Ground state of 7 particles with the Coulomb repulsion 1/r on a cone

7 identical classical particles lie on the cone z = 0.5ρ, ρ ≤ 1 (ρ is the distance from the z axis). Each of the 21 pairs adds v = 1/r, with r the straight-line distance. Enclose the lowest energy E₀ over all configurations.

Bounds are rounded outwards (lower ones down, upper ones up). Gaps come from the printed bounds.

The tangent in r² at r = 1.53 gives v ≥ 0.98039 − 0.13961r² (rounded outwards). All points lie in a ball of squared radius 1, so Σ_pairs r² ≤ 49, and E₀ ≥ 13.74. A regular 7-gon at ρ = 1 has the distances 0.868, 1.564, 1.95. Unrounded, they give v = 1.152382, 0.6395240, 0.5128584, so E₀ ≤ 16.13336.

The best of 600 numerical descents (point group D7h), with its particles grouped by place on the meridian, and with distances and energies from the unrounded positions:
particles | ρ | z | azimuths φ (°) | nearest r | Σv within
7 | 1 | 0.5 | 0 51 103 154 206 257 309 | 0.868 | 16.133354
The total, verified and rounded up, gives E₀ ≤ 16.13336.

Let K(x, x′) = Σ_m K_m(s, s′) cos m(φ − φ′), s being the place on the meridian. If each K_m is a positive semidefinite form in a few functions of s, then Σ_ij K, with i = j included, is a sum of squares. Subtracting it and sharing the one-body terms among the pairs gives E₀ ≥ 21 min [v − 2K(x, x′) + W(x) + W(x′)] with W = −K(x, x)/6. With functions adapted to the trial configuration above, a semidefinite program picks K at sampled positions, and the minimum is then bounded rigorously on small cells that cover all positions. Its dual, the relaxed optimum, is a pair distribution that no configuration need have. The table gives its (uncertified) particle count and mean z. Gaps are relative to 7a|v′(a)| = 8.06, with a = 0.868 the median nearest distance.
functions for m = 0, 1, … | relaxed optimum | lower bound | gap | seconds
2 1 1 | 7 at 0.5 | 15.137 | 12% | 5.8
3 2 1 1 | 7 at 0.5 | 15.784 | 4.3% | 5.9
4 3 2 2 1 1 | 7 at 0.5 | 16.13277 | 0.0073% | 7.2

A harmonic costs nothing on a thin ring where its own sum vanishes. On the trial's largest row, the unrounded angles give Σ_ij cos m(φ − φ′) = 0 for m = 1 to 5. Most of the best kernel's gap of 0.00059 is lost in passing from sampled positions to whole cells.

In all, 16.13277 ≤ E₀ ≤ 16.13336, a gap of 0.0073% against the tangent's 30%.